Moment bounds for two spin-3/2 ions joined by a ligand at 150°

The cluster has eight orbitals and 10 electrons, with model parameters in eV:
- ions A and B: orbitals d₁, d₂ and d₃ at ε = −6.8; U = 4, J = 0.8
- ligand L: orbitals x and y at ε = −6; U = 4, J = 1.2
Each atom has Σ εᵢnᵢ + U Σ nᵢ↑nᵢ↓, plus Kanamori's (U − 5J/2)nᵢnⱼ − 2J Sᵢ·Sⱼ + J(c†ᵢ↑c†ᵢ↓cⱼ↓cⱼ↑ + h.c.) for each pair of its orbitals. The hopping −t Σσ (c†ᵢσ cⱼσ + h.c.) has t = 1.16 for A(d₁)–L(x); t = −1.16 for B(d₁)–L(x); t = 0.31 for A(d₁)–L(y) and B(d₁)–L(y).

E(S) is this finite model's lowest energy with total spin S, measured from −43.2 eV, the rounded minimum without hopping. Do high-degree operators on single atoms or bilinears between atoms give the better lower bound?

Bounds are rounded outwards (lower ones down, upper ones up). Gaps and percentages come from the printed numbers, and those marked ≤ are rounded up.

Writing n(s) for n electrons with spin s, the interacting atoms have these lowest energies at and near their fillings:
- A and B: 2(0) at −10.4; 2(1) at −12; 3(1/2) at −13.2; 3(3/2) at −15.6; 4(0) at −12; 4(1) at −13.6
- L: 2(0) at −9.2; 2(1) at −11.6; 3(1/2) at −12; 4(0) at −12

Without hopping, a lowest state has 3(3/2) on A, 4(0) on L and 3(3/2) on B, at −15.6 − 12 − 15.6. With it, numerical eigenvectors give E(0) ≤ −1.1628, E(1) ≤ −1.1413, E(2) ≤ −1.0943 and E(3) ≤ −1.0094. For certified lower bounds we minimize ⟨H⟩ over symmetric moments that make ⟨X†Y⟩ positive semidefinite for X and Y in one list for the whole cluster, in a state annihilated by Σnᵢ − 10, by the total Sᶻ − S and S⁺, and by operators that lead to an impossible sector. The list always has 1, c, c† and the bilinears within each atom.

One route adds the bilinears between atoms, which gives the D, Q and G conditions. The other makes each interacting atom's density matrix positive, and adds the spin-½ parts of its cubic operators c†cc and quintic ones c†c†ccc, with adjoints, in which just one orbital, a hopping one, appears an odd number of times. For example, with A's orbitals numbered in order, the commutator of c₁↑ with that atom's energy is −6.8c₁↑ + 4n₁↓c₁↑ + 1.6n₂↑c₁↑ + 2.4n₂↓c₁↑ − 0.8S⁻₂c₁↓ + 0.8c†₁↓c₂↓c₂↑ + 1.6n₃↑c₁↑ + 2.4n₃↓c₁↑ − 0.8S⁻₃c₁↓ + 0.8c†₁↓c₃↓c₃↑. Spin dressing adds Sᶻc↑ + S⁻c↓, with an ion's spin and another atom's hopping electron.

constraints | moments for each S | seconds | E(0) ≥ | E(1) ≥ | E(2) ≥ | gap/|E(0)|
atomic density matrices | 125, 249, 249 | 0.8 | −1.890 | −1.890 | −1.579 | 63%
those + cubic | 245, 489, 489 | 1.8 | −1.2505 | −1.2388 | −1.1918 | 7.5%
those + cubic + quintic | 885, 1769, 1769 | 25 | −1.2405 | −1.2302 | −1.1838 | 6.7%
DQG | 159, 364, 364 | 1.3 | −1.1742 | −1.1524 | −1.0944 | 0.98%
DQG + atomic density matrices | 201, 447, 447 | 2.7 | −1.1731 | −1.1514 | −1.0944 | 0.89%
both routes | 921, 1887, 1887 | 29 | −1.1670 | −1.1494 | −1.0944 | 0.36%
both + spin dressing | 1124, 2343, 2343 | 51 | −1.1640 | −1.1450 | −1.0944 | 0.10%

For the singlet, which hopping takes down to −1.16 eV, the atomic route leaves 6.8 times the gap that DQG does. The trial states put the triplet 21.5 meV above the singlet, and the table proves at least 17.8 meV. These are some uncertified optimal moments for S = 0, each rounded on its own, where a hop is Σσ (c†c + h.c.).

mean of | first row | with cubic | DQG | last row | trial state, symmetrized
electrons in A(d₁) | 1.000 | 1.088 | 1.173 | 1.173 | 1.173
electrons in A(d₂) | 1.131 | 1.057 | 1.002 | 1.000 | 1.000
electrons in L(x) | 1.502 | 1.631 | 1.659 | 1.669 | 1.670
electrons in L(y) | 1.976 | 1.965 | 1.985 | 1.983 | 1.983
electrons in B(d₁) | 1.000 | 1.088 | 1.173 | 1.173 | 1.173
electrons in B(d₂) | 1.130 | 1.057 | 1.002 | 1.000 | 1.000
spin squared on A | 3.291 | 3.353 | 3.404 | 3.419 | 3.421
spin squared on B | 3.295 | 3.353 | 3.404 | 3.419 | 3.421
hop A(d₁)–L(x) | 1.223 | 0.863 | 0.836 | 0.820 | 0.818
hop A(d₁)–L(y) | 0.154 | 0.238 | 0.131 | 0.141 | 0.142
hop L(x)–B(d₁) | −1.223 | −0.863 | −0.836 | −0.820 | −0.818
hop L(y)–B(d₁) | 0.154 | 0.238 | 0.131 | 0.141 | 0.142
spin product of A and B | −3.098 | −3.200 | −3.282 | −3.300 | −3.302

Scaling every hopping changes the comparison as follows.

S | factor | E(S) ≤ | with cubic | gap | DQG | gap
0 | 0.25 | −0.088268 | −0.0896 | 1.5% | −0.088332 | 0.073%
0 | 0.5 | −0.33490 | −0.3494 | 4.3% | −0.33588 | 0.29%
0 | 2 | −3.5558 | −3.802 | 6.9% | −3.6061 | 1.4%
0 | 4 | −9.4703 | −10.188 | 7.6% | −9.5468 | 0.81%
1 | 0.25 | −0.088020 | −0.0894 | 1.6% | −0.088091 | 0.081%
1 | 0.5 | −0.3319 | −0.3475 | 4.7% | −0.3330 | 0.33%
1 | 2 | −3.4973 | −3.770 | 7.8% | −3.5519 | 1.6%
1 | 4 | −9.4218 | −10.156 | 7.8% | −9.639 | 2.3%
2 | 0.25 | −0.087525 | −0.0888 | 1.5% | −0.087527 | ≤0.01%
2 | 0.5 | −0.32589 | −0.3400 | 4.3% | −0.32590 | ≤0.01%
2 | 2 | −3.35358 | −3.603 | 7.4% | −3.35378 | ≤0.01%
2 | 4 | −9.5020 | −9.809 | 3.2% | −9.5266 | 0.26%